Whole electrons as constraints: the cyanogen radical cation (NCCN⁺) as the C1–N1 bond stretches, (9e, 8o)

The model geometry is linear, with these bond lengths in Å: C1–N1, C2–N2 1.19; C1–C2 1.35. From there C1–N1 is set to r = 1.19, 2, 2.4 and 3 Å, the pieces moving rigidly. At each point H is the Coulomb Hamiltonian of 9 electrons in the 8 active orbitals of a ²B₁ CASSCF/def2-SVP solution, with 8 inner orbitals (7 a₁, 1 b₂) kept full. This finite model is defined by its integrals in double precision, and its lower bounds say nothing about the continuum.

The active orbitals are rotated to diagonalize their Löwdin population on one side of the bond, A (N1), assigned to A if that exceeds ½, and made natural within each side. At 3 Å, A has orbitals 1, 2, 3 and 4 of these (C2v labels):
1 (a₁): N1 2sσ
2 (b₁): N1 2pπ
3 (b₂): N1 2pπ
4 (a₁): N1 2pσ
5 (b₁): π(C1–C2, C2–N2); C2 2p 50%, N2 2p 31%
6 (a₁): σ on C1; C1 2p 50%, C1 2s 48%
7 (b₂): C1 2pπ
8 (b₁): nonbonding π; N2 2p 50%, C1 2p 47%

E(r) is H's lowest doublet eigenvalue, in millihartree (mEh) from −184.110 hartree, and the stretching energy is E(3 Å) − E(1.19 Å). Do the density-matrix lower bounds share out fractions of an electron, and what does it buy to forbid that?

Energy bounds are rounded outwards (lower ones down, upper ones up). The gaps and percentages that follow come from the printed numbers.

⟨H⟩ is linear in the one- and two-electron density matrices (the moments), so its minimum under conditions that every state obeys is a lower bound, here certified in interval arithmetic. The minimizing moments are called the optimum. With annihilators a, occupations n = a†a and their total N, ⟨B†B⟩ ≥ 0 for any linear combination B of monomials aa (D), a†a† (Q) or a†a (G). For aaa (T1) or a†aa (T2), the three-electron terms cancel in ⟨B†B + BB†⟩ ≥ 0. With S_z = S = 1/2, the sum rules are ⟨X(N↑ − 5)⟩ = ⟨X(N↓ − 4)⟩ = ⟨XS₊⟩ = 0 for X = 1 or a†a.

A count K, meaning a sum of occupations with integer coefficients, has integer eigenvalues, so ⟨(K − j)(K − j − 1)⟩ ≥ 0 for every whole j. This cut is linear in the moments. It says that if ⟨K⟩ has the fractional part f, then K's variance is at least f(1 − f), where G only asks for 0.

Full CI gives a numerically exact trial state Ψ, and a stretching energy of 252.797 mEh. Each lower bound below is followed by its gap to the trial energy, as a share of that. N_A counts the active electrons on A, and is listed by its mean and variance (rounded and uncertified). A ! marks a variance that no state could have.
r | E ≤ | N_A in Ψ | E ≥ by DQG | its N_A | E ≥ by DQG+T1+T2 | its N_A
1.19 Å | 0.474 | 4.815, 0.779 | −14.44 (5.9%) | 4.802, 0.733 | −0.737 (0.48%) | 4.815, 0.770
2 Å | 192.170 | 4.763, 0.284 | 170.0 (8.8%) | 4.727, 0.234 | 190.192 (0.78%) | 4.757, 0.276
2.4 Å | 230.916 | 4.814, 0.177 | 208.1 (9.0%) | 4.734, 0.132 ! | 229.116 (0.71%) | 4.799, 0.168
3 Å | 253.271 | 4.962, 0.039 | 231.0 (8.8%) | 4.802, 0.033 ! | 250.64 (1.0%) | 4.886, 0.034 !
So at 3 Å, DQG and DQG+T1+T2 share the charge between the sides as no state or mixture of states could.

At 3 Å, Ψ has the leading weights |21112110⟩ 0.861, |21110112⟩ 0.060, |21111111⟩ 0.039, |21102210⟩ 0.034 (digits are occupations), and the mean occupations 2.00, 1.00, 1.00, 0.97, 1.84, 1.04, 1.00, 0.16. The DQG optimum has 1.98, 0.98, 0.98, 0.86, 1.83, 1.31, 0.82, 0.24. A search over coefficients 0 and ±1 now adds, at first one at a time, cuts that are violated by over 0.001 (n with no arrow counts both spins). Each line describes the optimum under the cuts above it, only the first few are shown, and a sum marked ≈ was taken before rounding. From DQG, each line's cut is the best of up to six tried, except an opening one for N_A.

From DQG, where E ≥ 231.0:
K = N_A = n₁ + n₂ + n₃ + n₄ has the mean 1.984 + 0.982 + 0.978 + 0.860 ≈ 4.802 and, from its terms' variances and covariances, the variance 0.031 + 0.018 + 0.023 + 0.124 + 2(−0.006 − 0.008 − 0.014 + 0.015 − 0.032 − 0.037) ≈ 0.033, below 0.802×0.198 = 0.159 (in Ψ, 4.962 and 0.039). Imposing ⟨(K − 4)(K − 5)⟩ ≥ 0 gives E ≥ 242.86, with 53% of the gap closed.
K = n₁ + n₄ + n₆ − n₅ − n₈↓ has the mean 2.213 and the variance 0.071, below 0.213×0.787 = 0.168 (in Ψ, 2.078 and 0.073). Imposing ⟨(K − 2)(K − 3)⟩ ≥ 0 gives E ≥ 243.27, with 55% of the gap closed so far.
K = n₁ + n₂ + n₃ + n₄ + n₆ − n₅ − n₈↑ has the mean 4.214 and the variance 0.105, below 0.214×0.786 = 0.168 (in Ψ, 4.084 and 0.080). Imposing ⟨(K − 4)(K − 5)⟩ ≥ 0 gives E ≥ 243.59, with 57% of the gap closed so far.

From DQG+T1+T2, where E ≥ 250.64:
K = N_A = n₁ + n₂ + n₃ + n₄ has the mean 4.886 and the variance 0.034, below 0.886×0.114 = 0.101 (in Ψ, 4.962 and 0.039). Imposing ⟨(K − 4)(K − 5)⟩ ≥ 0 gives E ≥ 252.704, with 78% of the gap closed.

At 2 Å, the orbitals are 1 [N1 2sσ, a₁], 2 [N1 2pπ, b₂], 3 [N1 2pπ, b₁], 4 [N1 2pσ, a₁], 5 [π(C1–C2, C2–N2), b₁], 6 [σ on C1, a₁], 7 [C1 2pπ, b₂] and 8 [mixed π, b₁], with the first 4 on A. Ψ has the leading weights |21112110⟩ 0.592, |21102210⟩ 0.236, |21110112⟩ 0.037, |21122010⟩ 0.036, and the mean occupations 1.98, 1.01, 0.99, 0.78, 1.88, 1.24, 0.99, 0.13. The DQG optimum has 1.97, 1.01, 0.99, 0.76, 1.86, 1.26, 0.98, 0.17.

From DQG, where E ≥ 170.0:
K = n₁↓ + n₂ + n₅↑ + n₇ has the mean 0.985 + 1.006 + 0.932 + 0.978 ≈ 3.900 and, from its terms' variances and covariances, the variance 0.015 + 0.074 + 0.064 + 0.081 + 2(−0.005 + 0.001 − 0.001 − 0.002 − 0.072 − 0.007) ≈ 0.060, below 0.900×0.100 = 0.090 (in Ψ, 3.931 and 0.070). Imposing ⟨(K − 3)(K − 4)⟩ ≥ 0 gives E ≥ 170.1, with 0.5% of the gap closed.
K = n₂↓ + n₅↓ + n₈↓ − n₃↑ − n₅↑ − n₈↑ has the mean −0.622 and the variance 0.201, below 0.378×0.622 = 0.235 (in Ψ, −0.637 and 0.260). Imposing ⟨K(K + 1)⟩ ≥ 0 gives E ≥ 170.2, with 0.9% of the gap closed so far.
K = n₃ + n₅ + n₈ has the mean 3.021 and the variance 0.008, below 0.021×0.979 = 0.021 (in Ψ, 3.001 and 0.001). Imposing ⟨(K − 3)(K − 4)⟩ ≥ 0 gives E ≥ 170.3, with 1.4% of the gap closed so far.
K = n₅↓ + n₈↓ − n₂↑ has the mean 0.245 and the variance 0.170, below 0.245×0.755 = 0.185 (in Ψ, 0.230 and 0.182). Imposing ⟨K(K − 1)⟩ ≥ 0 gains next to nothing.
K = n₁↑ + n₃↓ + n₅↓ + n₈↓ − n₁↓ has the mean 1.144 and the variance 0.102, below 0.144×0.856 = 0.123 (in Ψ, 1.126 and 0.121). Imposing ⟨(K − 1)(K − 2)⟩ ≥ 0 gives E ≥ 170.4, with 1.8% of the gap closed so far.

The lower bounds after up to 105 such cuts each (at most 12 a round), with the share of each gap that the cut for N_A alone closes, and that all of them close (– if the search found none violated by over 0.001 at the start, or there was no gap):
r | DQG and cuts | N_A alone | all cuts | DQG+T1+T2 and cuts | N_A alone | all cuts
1.19 Å | −14.22 (5.8%) | – | 1.5% | −0.737 (0.48%) | – | –
2 Å | 170.7 (8.5%) | – | 3.2% | 190.192 (0.78%) | – | –
2.4 Å | 212.78 (7.2%) | 17% (E ≥ 212.04) | 21% | 229.116 (0.71%) | – | –
3 Å | 244.41 (3.5%) | 53% (E ≥ 242.86) | 60% | 252.704 (0.22%) | 78% (E ≥ 252.704) | 78%

At 3 Å, DQG with cuts (57 s, the whole search included) is still looser than DQG+T1+T2 without (15 s). In this orbital space the stretching energy is at least 231.0 − 0.474 = 230.526 mEh by DQG, and at least 252.704 − 0.474 = 252.23 by DQG+T1+T2 and cuts.